Raising a lower bound a few operators at a time: one C=O bond of glyoxylic acid with its O1–C2 bond stretched to 1.35 Å

Glyoxylic acid (C₂H₂O₃, SMILES O=CC(=O)O, with its heavy atoms numbered from the left), with its O1–C2 bond stretched from 1.19 to 1.35 Å. We keep 4 electrons in 4 localized RHF/6-31G* orbitals, and freeze the other 34. Filled in the mean field: 1 = σ(O1–C2), 2 = π(O1–C2). Empty: 3 = π*(O1–C2), 4 = σ*(O1–C2).

Let a_p and b_p remove an up and a down electron from orbital p, and E_pq = a_p†a_q + b_p†b_q. Then H = Σ h_pq E_pq + ½ Σ (pq|rs) (E_pq E_rs − δ_qr E_ps) is defined by these rounded integrals, with h_pq = h_qp and (pq|rs) = (qp|rs) = (rs|pq). Any others are set to zero. That can drop small repulsion integrals, apart from their mean field, which we add to h. With that and the rounding, this H is only a model of the active space. Energies are in millihartree.
h11 = −3035, h22 = −2180, h33 = −1800, h44 = −1755, h14 = −221, h23 = −217
(11|11) = 844, (11|22) = 595, (11|33) = 552, (11|44) = 730, (22|22) = 549, (22|33) = 506, (22|44) = 554, (33|33) = 545, (33|44) = 552, (44|44) = 691
(12|12) = 64, (13|13) = 24, (14|14) = 183, (23|23) = 162, (24|24) = 30, (34|34) = 39
(11|14) = 80, (11|23) = 65, (22|14) = 74, (22|23) = 91, (33|14) = −2, (33|23) = −5, (44|14) = 48, (44|23) = 38
(12|13) = 4, (12|24) = 6, (12|34) = 43, (13|24) = 26, (13|34) = −5, (14|23) = 132, (24|34) = −3

E₀ is the lowest energy of this finite-basis H for N↑ = 2 up and N↓ = 2 down electrons. Write u_p = a_p†a_p and d_p = b_p†b_p for the occupations. ⟨H⟩ is linear in the moments, the expectation values of normal-ordered products, which make up the reduced density matrices (RDMs). As H is real, we can take the state to be real, so that a product and its adjoint have the same moment. We also average every state over exchanging up and down, so that ⟨d1⟩ = ⟨u1⟩ and so on. Minimizing ⟨H⟩ over all values of the moments that meet a chosen set of necessary conditions is a semidefinite program, and gives a lower bound (the variational 2-RDM method, or bootstrap).

The N-representability conditions that we impose are:
- Sum rules: ⟨(N↑ − 2)X⟩ = ⟨(N↓ − 2)X⟩ = 0, where X is 1, a_p†a_q or b_p†b_q.
- Box bounds: a product of occupations has a moment between 0 and 1, and any other moment is within ±0.5.
- ⟨A†A⟩ ≥ 0 for each single operator A that is a product of one or two creators or annihilators.
- The square O†O has ⟨O†O⟩ ≥ 0 for every real combination O of the operators in a chosen basis, so that their moment matrix ⟨A†B⟩ is positive semidefinite. It has a block for each way of changing N↑ and N↓, up to exchanging them: a†a (with b†b and 1), a†b, aa, ba, a†a†, a†b†, a and a†. Complete blocks give the P (pair), Q (hole pair) and G (particle–hole) conditions.

This H is small enough to diagonalize, so we do that first. To make a trial state, we take the main kets of the exact lowest state, and optimize and round their amplitudes. This trial state, which we don't normalize, gives an upper bound. In its kets, pq creates the singlet pair a_p†b_q† + a_q†b_p†, and pp creates a_p†b_p†.
ψ = 200|11 22⟩ − 43|11 33⟩ − 14|22 44⟩ − 10|11 23⟩ − 7|14 23⟩ + 6|12 34⟩ + 5|33 44⟩ − 4|11 44⟩ − 3|14 33⟩
Its energy is U ≈ −6859.862, and its correlation energy, counted from its first ket, is 75. The orbitals hold 1.98, 1.89, 0.10 and 0.02 electrons, each rounded separately. By the gap we mean U minus the lower bound, and by a gain or loss a rise or fall of the lower bound. We also solve with complete blocks beforehand, and use that bound and E₀ to judge our progress and decide when to stop.

We start with an empty basis. The bound is then −9783.

At each step we look for single operators or small groups that would rule out the current minimizer, and shortlist them, mainly by cheap estimates that use ψ. We try each candidate by solving again, and keep the one that raises the bound most per operator. Those that we show or work through are picked afterwards: the winner, and a sample that favours large gains and violations. Choices are made before rounding, and ties or very near ties are broken arbitrarily. Gains, losses and computed bounds follow from the rounded gaps, so a very small gain or loss shows as zero. Moments, matrix entries, weights and other diagnostics are each rounded from unrounded values, so they can disagree in the last digits, or show as zero when small. Numbers are computed in floating point unless they are called proved. Proved bounds are rounded outwards, and the windows between them come from the printed numbers, as do percentages. By the minimizer we mean the optimal moments, taken near their analytic centre if they aren't unique.

The dual solution is a certificate: it writes ⟨H⟩ as the bound plus nonnegative terms, such as weighted squares. A term's slack is its value in ψ, so the slacks add up to the gap and show where the bound, or ψ, falls short. In a tight certificate, an operator's square can therefore have a large weight only if the operator nearly annihilates ψ. A certificate's split into squares isn't unique, so squares that we quote in different places can come from different splits.

Step 1. The gap is 2923. We try 22 candidates, and show 10.
Terms with most slack, taking at most one from each block: 528(0.5 + ⟨a1†b3†b2a4⟩) has 269; 528(0.5 + ⟨a1†b2†b3a4⟩) has 232.
(a) The minimizer has ⟨a1†a3†a4a2⟩ = 0.5 (−0.02 in ψ; coefficient −356 in ⟨H⟩, counting every term with this moment), ⟨a1†b3†b2a4⟩ = −0.5 (0.01 in ψ; coefficient 528 in ⟨H⟩), ⟨a1†b4†b1a4⟩ = −0.5 (0.00 in ψ; coefficient 366 in ⟨H⟩), ⟨u3⟩ = 0, ⟨u4⟩ = 0, ⟨u1u4⟩ = 0 and ⟨u2u3⟩ = 0. For O = a1†a4 + a2†a3 + b1†b4,
⟨O†O⟩ = 2[⟨u4⟩ − ⟨u1u4⟩] + [⟨u3⟩ − ⟨u2u3⟩] − 2⟨a1†a3†a4a2⟩ + 2⟨a1†b4†b1a4⟩ + 2⟨a1†b3†b2a4⟩ = 0.00 + 0.00 − 1.00 − 1.00 − 1.00 = −3.00, against 0.13 in ψ.
Adding a1†a4, a2†a3 and b1†b4 would constrain ⟨a1†b3†b2a4⟩, ⟨a1†b4†b1a4⟩ and ⟨a1†a3†a4a2⟩, whose box-bound terms have slack 269 + 185 + 184 = 638. They gain 625.
(b) The minimizer has ⟨d1a1†a4⟩ = −0.5 (0.01 in ψ; coefficient 320 in ⟨H⟩), ⟨a1†a4⟩ = 0.5 (0.01 in ψ; coefficient −884 in ⟨H⟩), ⟨u1⟩ = 1, ⟨u1d1⟩ = 1 and ⟨u1d4⟩ = 0. For O = a1†b1† + 0.8 a1†b4† + 0.8 a4†b1†,
⟨O†O⟩ = [1 − 2⟨u1⟩ + ⟨u1d1⟩] + 1.28[1 − ⟨u1⟩ − ⟨u4⟩ + ⟨u1d4⟩] + 3.2[⟨d1a1†a4⟩ − ⟨a1†a4⟩] + 1.28⟨a1†b4†b1a4⟩ = 0.00 + 0.00 − 3.20 − 0.64 = −3.84, against 0.02 in ψ.
Adding a1†b1†, a1†b4† and a4†b1† would constrain ⟨a1†b4†b1a4⟩, ⟨d1a1†a4⟩ and ⟨a1†a4⟩, whose box-bound terms have slack 185 + 10 + 5 = 200. They gain 207.
Gains from other candidates: a1†a4, b1†b4 and b2†b3 → 625; a1†b1 and a4†b4 → 183; a1†b2 and a4†b3 → 264; b3a1 and b2a4 → 264; b4a2 and b1a3 → 264; a1†b1† and a1†b4† → 24; a1†b1† and a4†b1† → 24; a2†b2†, a2†b3† and a3†b2† → 266.
We keep a1†a4, a2†a3 and b1†b4.

Step 2. The gap is 2298. We try 24 candidates, and show 11.
(a) The minimizer has ⟨a1†b2†b3a4⟩ = −0.5 (−0.06 in ψ; coefficient 528 in ⟨H⟩), ⟨a2†b2†b3a3⟩ = −0.5 (−0.20 in ψ; coefficient 324 in ⟨H⟩), ⟨u2⟩ = 1, ⟨u3⟩ = 0, ⟨u4⟩ = 0, ⟨u1u4⟩ = 0, ⟨u2u3⟩ = 0 and ⟨a1†a3†a4a2⟩ = 0. For O = a1†a4 + a2†a3 + 0.7 b3†b2,
⟨O†O⟩ = [⟨u4⟩ − ⟨u1u4⟩] + [⟨u3⟩ − ⟨u2u3⟩] + 0.49[⟨u2⟩ − ⟨u2u3⟩] − 2⟨a1†a3†a4a2⟩ + 1.4⟨a1†b2†b3a4⟩ + 1.4⟨a2†b2†b3a3⟩ = 0.00 + 0.00 + 0.49 + 0.00 − 0.70 − 0.70 = −0.91, against 0.19 in ψ.
Adding b3†b2 would constrain ⟨a1†b2†b3a4⟩, ⟨a1†a2†a4a3⟩ and ⟨a2†b2†b3a3⟩, whose box-bound terms have slack 232 + 198 + 96 = 526. It gains 535.
(b) The minimizer has ⟨d3a1†a4⟩ = 0.5 (0.01 in ψ; coefficient −8 in ⟨H⟩) and ⟨a2†a3⟩ = 0.5 (−0.04 in ψ; coefficient −868 in ⟨H⟩). For A = a1†a4, B = d3, C = a3†a2 and D = b3†b2,
⟨A†A⟩ = ⟨u4⟩ − ⟨u1u4⟩ = 0
⟨A†B⟩ = ⟨d3a1†a4⟩ = 0.5, ⟨B†B⟩ = ⟨u3⟩ = 0
⟨A†C⟩ = −⟨a1†a2†a4a3⟩ = −0.5, ⟨B†C⟩ = ⟨d3a2†a3⟩ = 0.5, ⟨C†C⟩ = ⟨u2⟩ − ⟨u2u3⟩ = 1
⟨A†D⟩ = ⟨a1†b2†b3a4⟩ = −0.5, ⟨B†D⟩ = ⟨a2†a3⟩ = 0.5, ⟨C†D⟩ = ⟨a2†b3†b2a3⟩ = −0.5, ⟨D†D⟩ = ⟨u2⟩ − ⟨u2u3⟩ = 1
So O = A − B + 0.6C + 0.6D has ⟨O†O⟩ = −3.0, against 0.65 in ψ.
Adding a3†a2, b3†b2 and d3 would constrain ⟨a1†b2†b3a4⟩, ⟨a1†a2†a4a3⟩, ⟨a2†b3†b2a3⟩, ⟨d3a1†a4⟩ and 4 more, whose box-bound terms have slack 232 + 198 + 164 + 153 + 403 = 1150. They gain 1071, and separately they gain 389, 535 and 453.
Gains from other candidates: u2 → 58; b2†b3 → 162; b3†b2, d3 and d4 → 1158; d3 → 453; d4 → 137; a2†b2, a2†b3 and a3†b3 → 406; a2†b2 and a3†b3 → 162; a2a1, a3a1 and a4a3 → 319; a2†b2†, a2†b3† and a3†b2† → 266.
We keep b3†b2, which moves an electron from π(O1–C2) to π*(O1–C2).

Step 3. The gap is 1763. We try 22 candidates, and show 12.
Terms with most slack: 324(0.5 + ⟨a2†b3†b2a3⟩) has 164; 366(0.5 + ⟨a1†b1†b4a4⟩) has 157; 309(0.5 − ⟨d3a1†a4⟩) has 153.
(a) The minimizer has ⟨u3a1†a4⟩ = 0.5 (0.00 in ψ; coefficient 12 in ⟨H⟩), ⟨u3⟩ = 0.03, ⟨u4⟩ = 0.03 and ⟨u1u4⟩ = 0. For O = a1†a4 − u3,
⟨O†O⟩ = [⟨u4⟩ − ⟨u1u4⟩] + ⟨u3⟩ − 2⟨u3a1†a4⟩ = 0.03 + 0.03 − 1.00 = −0.94, against 0.054 in ψ.
Adding u3 would constrain ⟨d3a1†a4⟩, ⟨d3a2†a3⟩ and ⟨u3a1†a4⟩, whose box-bound terms have slack 153 + 149 + 129 = 431. It gains 432.
(b) The minimizer has ⟨d3a1†a4⟩ = 0.5 (0.01 in ψ; coefficient −8 in ⟨H⟩). For O = a1†a4 − d3,
⟨O†O⟩ = [⟨u4⟩ − ⟨u1u4⟩] + ⟨u3⟩ − 2⟨d3a1†a4⟩ = 0.03 + 0.03 − 1.00 = −0.94, against 0.052 in ψ.
Adding d3 would constrain ⟨d3a1†a4⟩, ⟨d3a2†a3⟩, ⟨u3a1†a4⟩ and ⟨a2†a3⟩, whose box-bound terms have slack 153 + 149 + 129 + 29 = 460. It gains 478.
(c) The minimizer has ⟨a2†a3⟩ = 0.5 (−0.04 in ψ; coefficient −868 in ⟨H⟩), ⟨a1†a4⟩ = 0.5 (0.01 in ψ; coefficient −884 in ⟨H⟩), ⟨u2u3⟩ = 0 and ⟨a1†a3†a4a2⟩ = −0.03. For O = a1†a4 + a2†a3 − 0.8,
⟨O†O⟩ = [⟨u4⟩ − ⟨u1u4⟩] + [⟨u3⟩ − ⟨u2u3⟩] + 0.64 − 2⟨a1†a3†a4a2⟩ − 1.6⟨a1†a4⟩ − 1.6⟨a2†a3⟩ = 0.03 + 0.03 + 0.64 + 0.06 − 0.80 − 0.80 = −0.84, against 0.78 in ψ.
Adding the constant would constrain ⟨a2†a3⟩ and ⟨a1†a4⟩, whose box-bound terms have slack 29 + 5 = 34. It gains 60.
Gains from other candidates: u1 → 71; a3†a2, u3 and d3 → 538; d3, b4†b1 and d4 → 797; b4†b1 → 171; d4 → 177; a2†b2, a2†b3 and a3†b3 → 389; a2†b2 and a3†b3 → 152; b3a2, b2a3 and b3a3 → 321; a2†b2†, a2†b3† and a3†b2† → 259.
We keep d3, which counts the down electrons in π*(O1–C2).

Step 4. The gap is 1285. We try 22 candidates, and show 11.
Terms with most slack: 324(0.5 + ⟨a2†b3†b2a3⟩) has 164; 366(0.5 + ⟨a1†b1†b4a4⟩) has 157; 172(0.5 + ⟨a1†b4†b3a2⟩) has 86.
(a) The minimizer has ⟨a1†a4⟩ = 0.25 (0.01 in ψ; coefficient −884 in ⟨H⟩), ⟨u4⟩ = 0.03, ⟨u1u4⟩ = 0 and ⟨a1†b4†b1a4⟩ = 0.03. For O = a1†a4 + b1†b4 − 0.5,
⟨O†O⟩ = 2[⟨u4⟩ − ⟨u1u4⟩] + 0.25 + 2⟨a1†b4†b1a4⟩ − 2⟨a1†a4⟩ = 0.060 + 0.250 + 0.060 − 0.500 = −0.130, against 0.27 in ψ.
Adding the constant gains 5.
(b) The minimizer has ⟨a2†b3†b2a3⟩ = −0.5 (0.01 in ψ; coefficient 324 in ⟨H⟩), ⟨a1†b4†b2a3⟩ = −0.5 (0.00 in ψ; coefficient 104 in ⟨H⟩), ⟨a1†b4†b3a2⟩ = −0.5 (0.00 in ψ; coefficient 172 in ⟨H⟩), ⟨u1d4⟩ = 0 and ⟨u2d3⟩ = 0. For O = b4a1 + b3a2 + b2a3,
⟨O†O⟩ = ⟨u1d4⟩ + 2⟨u2d3⟩ + 2⟨a1†b4†b3a2⟩ + 2⟨a1†b4†b2a3⟩ + 2⟨a2†b3†b2a3⟩ = 0.00 + 0.00 − 1.00 − 1.00 − 1.00 = −3.00, against 0.03 in ψ.
Adding b4a1, b3a2 and b2a3 would constrain ⟨a2†b3†b2a3⟩, ⟨a1†b4†b3a2⟩ and ⟨a1†b4†b2a3⟩, whose box-bound terms have slack 164 + 86 + 52 = 302. They gain 285.
(c) The minimizer has ⟨a1†b1†b4a4⟩ = −0.5 (−0.07 in ψ; coefficient 366 in ⟨H⟩) and ⟨u1⟩ = 0.97. For O = a1†a4 + 0.4 b4†b1,
⟨O†O⟩ = [⟨u4⟩ − ⟨u1u4⟩] + 0.16[⟨u1⟩ − ⟨u1u4⟩] + 0.8⟨a1†b1†b4a4⟩ = 0.03 + 0.16 − 0.40 = −0.21, against 0.11 in ψ.
Adding b4†b1 would constrain ⟨a1†b1†b4a4⟩, whose box-bound term has slack 157. It gains 170.
Gains from other candidates: a3†a2 → 58; u4 → 146; d1 → 18; b2†b3 → 167; d4 → 145; a2†b2 and a3†b3 → 147; b3a2, b2a3 and b1a4 → 285; a2†b3† and a3†b2† → 150.
We keep b4†b1, which moves an electron from σ(O1–C2) to σ*(O1–C2).

Step 5. The gap is 1115. We try 22 candidates.
The off-diagonal moments that lower the minimizer's energy most, relative to ψ, are ⟨a1†a4⟩ = 0.25 (0.01 in ψ; coefficient −884 in ⟨H⟩), ⟨d2a2†a3⟩ = −0.5 (−0.05 in ψ; coefficient 364 in ⟨H⟩) and ⟨a2†b3†b2a3⟩ = −0.5 (0.01 in ψ; coefficient 324 in ⟨H⟩).
As a check, we then solve for each operator not yet in block a†a, with these gains: the constant → 5; u1 → 35; a1†a2 → 0; a1†a3 → 0; a2†a1 → 0; u2 → 5; a2†a4 → 0; a3†a1 → 0; a3†a2 → 54; u3 → 1; a3†a4 → 0; a4†a1 → 23; a4†a2 → 0; a4†a3 → 0; u4 → 145; d1 → 17; b1†b2 → 0; b1†b3 → 0; b2†b1 → 0; d2 → 53; b2†b3 → 172; b2†b4 → 0; b3†b1 → 0; b3†b4 → 0; b4†b2 → 0; b4†b3 → 0; d4 → 149.
The best of these is also the best of our candidates. We keep b2†b3, which moves an electron from π*(O1–C2) to π(O1–C2).

Step 6. The gap is 943. We try 22 candidates, and show 8.
Terms with most slack: 172(0.5 + ⟨a1†b4†b3a2⟩) has 86; 172(0.5 + ⟨a1†b3†b4a2⟩) has 85.
(a) The minimizer has ⟨d4a1†a4⟩ = 0.5 (0.00 in ψ; coefficient 192 in ⟨H⟩), ⟨u4⟩ = 0.02 and ⟨u1u4⟩ = 0. For O = u4 − b1†b4,
⟨O†O⟩ = ⟨u4⟩ + [⟨u4⟩ − ⟨u1u4⟩] − 2⟨d4a1†a4⟩ = 0.02 + 0.02 − 1.00 = −0.96, against 0.02 in ψ.
Adding u4 would constrain ⟨d4a1†a4⟩, ⟨d4a2†a3⟩ and ⟨u4a2†a3⟩, whose box-bound terms have slack 57 + 54 + 35 = 146. It gains 147.
(b) The minimizer has ⟨a1†b4†b3a2⟩ = −0.5 (0.00 in ψ; coefficient 172 in ⟨H⟩), ⟨u3⟩ = 0.08, ⟨u1d3⟩ = 0.08 and ⟨u2d4⟩ = 0.02. For O = a1†b3 − a2†b4,
⟨O†O⟩ = [⟨u3⟩ − ⟨u1d3⟩] + [⟨u4⟩ − ⟨u2d4⟩] + 2⟨a1†b4†b3a2⟩ = 0.00 + 0.00 − 1.00 = −1.00, against 0.01 in ψ.
Adding a1†b3 and a2†b4 would constrain ⟨a1†b4†b3a2⟩, whose box-bound term has slack 86. They gain 86.
(c) For O = a1†a4 − d4,
⟨O†O⟩ = [⟨u4⟩ − ⟨u1u4⟩] + ⟨u4⟩ − 2⟨d4a1†a4⟩ = 0.02 + 0.02 − 1.00 = −0.96, against 0.02 in ψ.
Adding d4 would constrain ⟨d4a1†a4⟩, ⟨d4a2†a3⟩ and ⟨u4a2†a3⟩, whose box-bound terms have slack 57 + 54 + 35 = 146. It gains 148.
Gains from other candidates: a3†a2 → 23; b4a1 and b3a2 → 82; b2a3 and b1a4 → 82; a1†b1†, a2†b2† and a4†b1† → 93; a3†b2† and a4†b1† → 82.
We keep d4, which counts the down electrons in σ*(O1–C2).

Step 7. The gap is 795. We try 22 candidates, and show 8.
(a) The minimizer has ⟨a1†b2†b1a2⟩ = −0.5 (0.00 in ψ; coefficient 128 in ⟨H⟩), ⟨a1†a4†a3a2⟩ = −0.5 (0.00 in ψ; coefficient 68 in ⟨H⟩), ⟨a1†b4†b3a2⟩ = −0.5 (0.00 in ψ; coefficient 172 in ⟨H⟩), ⟨u2⟩ = 0.87, ⟨u4⟩ = 0.03, ⟨u1u2⟩ = 0.87 and ⟨u3u4⟩ = 0.03. For O = a1†a2 + a3†a4 + b1†b2,
⟨O†O⟩ = 2[⟨u2⟩ − ⟨u1u2⟩] + [⟨u4⟩ − ⟨u3u4⟩] + 2⟨a1†a4†a3a2⟩ + 2⟨a1†b2†b1a2⟩ + 2⟨a1†b4†b3a2⟩ = 0.00 + 0.00 − 1.00 − 1.00 − 1.00 = −3.00, against 0.03 in ψ.
Adding a1†a2, a3†a4 and b1†b2 would constrain ⟨a1†b4†b3a2⟩, ⟨a1†b2†b1a2⟩ and ⟨a1†a4†a3a2⟩, whose box-bound terms have slack 86 + 64 + 34 = 184. They gain 178, though none of them helps alone.
(b) The minimizer has ⟨d1a1†a4⟩ = −0.5 (0.01 in ψ; coefficient 320 in ⟨H⟩) and ⟨a1†b1†b2a2⟩ = −0.5 (0.00 in ψ; coefficient 128 in ⟨H⟩). For A = a1†b1†, B = a1†b4† and C = a2†b2†,
⟨A†A⟩ = 1 − 2⟨u1⟩ + ⟨u1d1⟩ = 0
⟨A†B⟩ = −⟨a1†a4⟩ + ⟨d1a1†a4⟩ = −0.43, ⟨B†B⟩ = 1 − ⟨u1⟩ − ⟨u4⟩ + ⟨u1d4⟩ = 0
⟨A†C⟩ = ⟨a1†b1†b2a2⟩ = −0.5, ⟨B†C⟩ = ⟨a1†b4†b2a2⟩ = −0.5, ⟨C†C⟩ = 1 − 2⟨u2⟩ + ⟨u2d2⟩ = 0
So O = A + B + C has ⟨O†O⟩ = −2.9, against 0.06 in ψ.
Adding a1†b1†, a1†b4† and a2†b2† would constrain ⟨a1†b1†b2a2⟩, ⟨d1a1†a4⟩ and ⟨a1†b4†b2a2⟩, whose box-bound terms have slack 64 + 12 + 12 = 88. They gain 85.
Gains from other candidates: u2 → 48; d2 → 55; a1†b3 and a2†b4 → 86; b3a1 and b4a2 → 75; b2a3 and b1a4 → 80; a3†b2† and a4†b1† → 80.
We keep a1†a2, a3†a4 and b1†b2. Since a3†a4 takes an electron from the nearly empty σ*(O1–C2), it nearly annihilates ψ, and its square averages to only 0.010 there. The new certificate has a3†a4 in the square of b1†b2 + 0.6 a3†a4 + 0.4 a1†a2, with weight 142, and its cross terms with a3†a4 supply all of the coefficient 172 of ⟨a1†b4†b3a2⟩ in ⟨H⟩.

Step 8. The gap is 617. We try 28 candidates, and show 9.
Terms with most slack: 172(0.5 + ⟨a1†b3†b4a2⟩) has 85; 128(0.5 + ⟨a1†b1†b2a2⟩) has 64.
(a) The minimizer has ⟨a1†b4†b2a2⟩ = −0.5 (0.00 in ψ; coefficient 24 in ⟨H⟩), ⟨u2⟩ = 0.87, ⟨u4⟩ = 0.03, ⟨u1u2⟩ = 0.84 and ⟨u2u4⟩ = 0.03. For O = a1†a2 + b2†b4,
⟨O†O⟩ = [⟨u2⟩ − ⟨u1u2⟩] + [⟨u4⟩ − ⟨u2u4⟩] + 2⟨a1†b4†b2a2⟩ = 0.03 + 0.00 − 1.00 = −0.97, against 0.01 in ψ.
Adding b2†b4 would constrain ⟨a1†b4†b2a2⟩ and ⟨a2†b4†b3a4⟩, whose box-bound terms have slack 12 + 6 = 18. It gains 18.
(b) The minimizer has ⟨a1†b1†b2a2⟩ = −0.5 (0.00 in ψ; coefficient 128 in ⟨H⟩) and ⟨u1⟩ = 0.97. For O = a1†a2 + 0.9 b2†b1,
⟨O†O⟩ = [⟨u2⟩ − ⟨u1u2⟩] + 0.81[⟨u1⟩ − ⟨u1u2⟩] + 1.8⟨a1†b1†b2a2⟩ = 0.03 + 0.11 − 0.90 = −0.76, against 0.053 in ψ.
Adding b2†b1 would constrain ⟨a1†b3†b4a2⟩ and ⟨a1†b1†b2a2⟩, whose box-bound terms have slack 85 + 64 = 149. It gains 136.
Gains from other candidates: a4†a1 → 21; b1†b3 → 19; b3†b4 → 37; b4†b3 → 118; b1a3 and b2a4 → 74; a1†b3† and a2†b4† → 74; a1†b3†, a2†b4† and a3†b1† → 98.
We keep b2†b1, which moves an electron from σ(O1–C2) to π(O1–C2).

In tables, O combines the new operators, and perhaps some already in the basis, so that its square has a negative average at the minimizer.

Step 9. The gap is 481. We try 27 candidates, and show 10.
Off the diagonal, the energy is lowered most by ⟨d2a2†a3⟩ = −0.5 (−0.05 in ψ; coefficient 364 in ⟨H⟩), ⟨d1a1†a4⟩ = −0.5 (0.01 in ψ; coefficient 320 in ⟨H⟩) and ⟨d1a2†a3⟩ = −0.40 (−0.04 in ψ; coefficient 260 in ⟨H⟩).
add | O | ⟨O†O⟩ | in ψ | gain
a1†a3 | a1†a3 + b1†b2 | −1.0 | 0.01 | 16
u2 | a2†a3 + 0.9 u2 + 0.9 b2†b3 + 0.6 b3†b2 | −1.3 | 0.78 | 57
a3†a2 | b2†b3 + 0.8 a2†a3 − 0.8 d3 + 0.5 a3†a2 + 0.2 b4†b1 | −0.18 | 0.15 | 36
d1 | a1†a4 + 0.8 a2†a3 + 0.8 d1 + 0.6 b3†b2 | −1.0 | 0.71 | 18
b1†b3 | a1†a2 + b1†b3 | −1.0 | 0.01 | 18
d2 | a2†a3 + 0.8 d2 + 0.8 b2†b3 | −0.58 | 0.58 | 62
b2†b4 | a1†a2 + b2†b4 | −1.0 | 0.01 | 23
b3†b4 | a3†a4 + b3†b4 | −0.93 | 0.027 | 41
a1†b2, a3†b4 | a1†b2 − a3†b4 | −1.0 | 0.01 | 52
b4a1, b2a3 | b4a1 + 0.9 b2a3 | −0.77 | 0.011 | 49
We keep d2, which counts the down electrons in π(O1–C2).

Step 10. The gap is 419. We try 26 candidates, and show 12.
Terms with most slack: 104(0.5 + ⟨a1†b4†b2a3⟩) has 52; 104(0.5 + ⟨a1†b2†b4a3⟩) has 49.
(a) The minimizer has ⟨a1†b2†b1a3⟩ = −0.5 (0.00 in ψ; coefficient 16 in ⟨H⟩), ⟨u2⟩ = 0.90, ⟨u3⟩ = 0.10, ⟨u1u2⟩ = 0.87 and ⟨u1u3⟩ = 0.10. For O = a1†a3 + b1†b2,
⟨O†O⟩ = [⟨u3⟩ − ⟨u1u3⟩] + [⟨u2⟩ − ⟨u1u2⟩] + 2⟨a1†b2†b1a3⟩ = 0.00 + 0.03 − 1.00 = −0.97, against 0.01 in ψ.
Adding a1†a3 would constrain ⟨a1†b2†b1a3⟩ and ⟨a1†b1†b3a2⟩, whose box-bound terms have slack 8 + 8 = 16. It gains 16.
(b) The minimizer has ⟨a1†b4†b2a3⟩ = −0.5 (0.00 in ψ; coefficient 104 in ⟨H⟩), ⟨a2†b4†b2a4⟩ = −0.5 (0.00 in ψ; coefficient 60 in ⟨H⟩), ⟨u4⟩ = 0.03, ⟨u2u4⟩ = 0.03 and ⟨a1†a4†a3a2⟩ = 0.03. For O = a2†a4 + 0.7 b1†b3 + 0.7 b2†b4,
⟨O†O⟩ = 1.49[⟨u4⟩ − ⟨u2u4⟩] + 0.49[⟨u3⟩ − ⟨u1u3⟩] + 1.4⟨a1†b4†b2a3⟩ + 1.4⟨a2†b4†b2a4⟩ − 0.98⟨a1†a4†a3a2⟩ = 0.00 + 0.00 − 0.70 − 0.70 − 0.03 = −1.43, against less than 0.01 in ψ.
Adding a2†a4, b1†b3 and b2†b4 would constrain ⟨a1†b4†b2a3⟩, ⟨a2†b4†b2a4⟩, ⟨a1†b4†b2a2⟩, ⟨a1†b2†b4a2⟩ and 3 more, whose box-bound terms have slack 52 + 30 + 12 + 12 + 24 = 130. They gain 134, and separately they gain 24, 18 and 19.
Gains from other candidates: a1†a3, b1†b3 and b2†b4 → 124; a4†a1 → 19; b1†b3 → 18; b2†b4 → 19; b3†b4 → 39; b4†b2 → 17; b4†b3 → 40; a1†b2 and a3†b4 → 52; b4a1 and b2a3 → 51; a1†b4† and a3†b2† → 51.
We keep a2†a4, b1†b3 and b2†b4. Since a2†a4 takes an electron from the nearly empty σ*(O1–C2), it nearly annihilates ψ, and its square averages to only 0.0032 there. The new certificate has a2†a4 in the square of b1†b3 + 0.76 a2†a4 + 0.58 b2†b4 + 0.28 a1†a2 + …, with weight 68, and its cross terms with a2†a4 supply all of the coefficient 104 of ⟨a1†b4†b2a3⟩ in ⟨H⟩.

Step 11. The gap is 285.0. We try 23 candidates, and show 13.
Terms with most slack: 104(0.5 + ⟨a1†b2†b4a3⟩) has 49; 78(0.5 + ⟨a3†b3†b4a4⟩) has 39.
(a) The minimizer has ⟨a2†b3†b4a4⟩ = 0.5 (0.00 in ψ; coefficient −12 in ⟨H⟩), ⟨u3⟩ = 0.10, ⟨u4⟩ = 0.03, ⟨u2u4⟩ = 0.02 and ⟨u3u4⟩ = 0.00. For O = a2†a4 − 0.9 b4†b3,
⟨O†O⟩ = [⟨u4⟩ − ⟨u2u4⟩] + 0.81[⟨u3⟩ − ⟨u3u4⟩] − 1.8⟨a2†b3†b4a4⟩ = 0.01 + 0.08 − 0.90 = −0.81, against 0.042 in ψ.
Adding b4†b3 would constrain ⟨a3†b3†b4a4⟩ and ⟨a2†b3†b4a4⟩, whose box-bound terms have slack 39 + 6 = 45. It gains 46.5.
(b) The minimizer has ⟨a1†b1†b3a3⟩ = −0.5 (0.00 in ψ; coefficient 48 in ⟨H⟩), ⟨a1†b2†b4a3⟩ = −0.5 (−0.03 in ψ; coefficient 104 in ⟨H⟩), ⟨u1⟩ = 0.97, ⟨u1u3⟩ = 0.09 and ⟨a1†a4†a3a2⟩ = 0.00. For O = b1†b3 + b2†b4 + 0.8 a3†a1,
⟨O†O⟩ = [⟨u3⟩ − ⟨u1u3⟩] + [⟨u4⟩ − ⟨u2u4⟩] + 0.64[⟨u1⟩ − ⟨u1u3⟩] − 2⟨a1†a4†a3a2⟩ + 1.6⟨a1†b1†b3a3⟩ + 1.6⟨a1†b2†b4a3⟩ = 0.01 + 0.01 + 0.56 + 0.00 − 0.80 − 0.80 = −1.02, against 0.56 in ψ.
Adding a3†a1 would constrain ⟨a1†b2†b4a3⟩, ⟨a1†b1†b3a3⟩ and ⟨a1†b1†b3a2⟩, whose box-bound terms have slack 49 + 24 + 8 = 81. It gains 72.0.
(c) The minimizer has ⟨a1†b3†b1a3⟩ = −0.5 (0.00 in ψ; coefficient 48 in ⟨H⟩) and ⟨u1d3⟩ = 0.10. For O = a1†b3† + a3†b1†,
⟨O†O⟩ = 2[1 − ⟨u1⟩ − ⟨u3⟩ + ⟨u1d3⟩] + 2⟨a1†b3†b1a3⟩ = 0.06 − 1.00 = −0.94, against 0.009 in ψ.
Adding a1†b3† and a3†b1† would constrain ⟨a1†b3†b1a3⟩, whose box-bound term has slack 24. They gain 22.7.
Gains from other candidates: a1†a3 → 32.2; a1†a3, a4†a3 and b4†b3 → 124.0; u2 → 4.6; a4†a2 → 71.2; a4†a3 → 17.5; d1 → 5.3; b3†b1 → 58.7; b4†b2 → 30.6; a3†b3 and a4†b4 → 34.9; b4a3 and b3a4 → 36.9.
We keep a3†a1, which moves an electron from σ(O1–C2) to π*(O1–C2).

Steps 12 to 20, showing only what we keep:
step | gap | add | O | ⟨O†O⟩ | in ψ | gain
12 | 213.0 | b3†b4 | a3†a4 + b3†b4 | −1.0 | 0.03 | 49.4
13 | 163.6 | a4†a3 | b3†b4 + 0.9 a4†a3 | −0.85 | 0.058 | 46.3
14 | 117.3 | a4†a2 | b2†b4 + 0.5 a4†a2 | −0.24 | 0.22 | 31.8
15 | 85.5 | a3†a2 | a1†a4 + 0.5 b2†b3 + 0.3 a3†a2 + 0.2 b4†b1 | −0.039 | 0.043 | 30.3
16 | 55.2 | a1†a3 | a1†a3 + b1†b3 | −1.0 | <0.01 | 26.0
17 | 29.18 | u1 | b2†b3 − 0.8 u1 + 0.5 d2 | −0.39 | 0.19 | 9.28
18 | 19.90 | a4†a1 | b1†b4 + 0.6 a2†a3 − 0.3 d3 + 0.2 b3†b2 + 0.1 a4†a1 + 0.07 a3†a2 | −0.0039 | 0.0065 | 2.93
19 | 16.97 | b2a2, b3a3 | b3a3 + 0.3 b2a2 | −0.067 | 0.0072 | 4.57
20 | 12.40 | a2†a1 | a3†a4 + b3†b4 + 0.5 a2†a1 + 0.5 b2†b1 | −0.014 | 0.0034 | 1.54

With 27 operators added, the bound is −6870.72 and the gap is 10.86. We stop here to keep the program small.

Gains from completing one block: a†a → 2.81; a†b → 3.79; aa → 0.45; ba → 3.61; a†a† → 0.45; a†b† → 4.25.
Completing every block, which gives all of P, Q and G, would leave a gap of 2.667. Adding the T1 and T2 conditions as well, ⟨O†O + OO†⟩ ≥ 0 for every cubic O, would leave 0.309.

Call an orbital full if it holds over 1.5 electrons in ψ, empty if under 0.5, and otherwise half-full. This is what the bound loses when a whole class of operators is taken out of the basis, leaving aside the constant and any linear operators:
takes electrons from | puts them into | operators | loss
full | full | 6 | 416
empty | full | 8 | 1486
full | empty | 6 | 784
empty | empty | 5 | 499
full, full | – | 1 | 4.55
empty, empty | – | 1 | 4.55

The sum-of-squares certificate for the conditions that we chose, rounded to rational numbers and verified in exact arithmetic, proves E₀ ≥ −6870.73. These are some of its main squares:
weight | operator | slack
1282 | b1†b4 + 0.14 a1†a4 − 0.11 d3 + 0.1 a4†a1 + … | 1.8
449 | a2†a3 + 0.74 a1†a4 + 0.31 b2†b3 + 0.26 b3†b2 + … | 1.5
341 | b2†b4 + 0.85 b1†b3 − 0.17 b3†b4 − 0.09 b2†b1 + … | 2.4
282 | a1†a2 + 0.78 a3†a4 + 0.37 a4†a3 + 0.31 a2†a1 + … | 1.2
78 | b3a3 + 0.23 b2a2 | 0.1
65 | d3 − 0.95 u1 + 0.94 d2 − 0.4 d4 + … | 0.6
To see why b1†b4 and a4†a1 go together, note that b1†b4|22 44⟩ = a4†a1|11 22⟩. These kets have amplitudes −14 and 200 in ψ, so they cancel in b1†b4 + 0.07 a4†a1. Its square averages to 0.0054 in ψ, against 0.010 for b1†b4 alone.
Note that a2†a3|11 33⟩ = b3†b2|11 22⟩. These kets have amplitudes −43 and 200 in ψ, so they cancel in a2†a3 + 0.21 b3†b2. Its square averages to 0.0083 in ψ, against 0.052 for a2†a3 alone.
Note that b3a3|11 33⟩ = b2a2|11 22⟩. These kets have amplitudes −43 and 200 in ψ, so they cancel in b3a3 + 0.21 b2a2. Its square averages to 0.00054 in ψ, against 0.044 for b3a3 alone.

With the trial state, we have proved −6870.73 ≤ E₀ ≤ −6859.86, a window of 10.87, or 14% of ψ's correlation energy. Our earlier diagonalization gave E₀ ≈ −6860.15, so the lower bound is off by 10.58 and the upper by 0.29.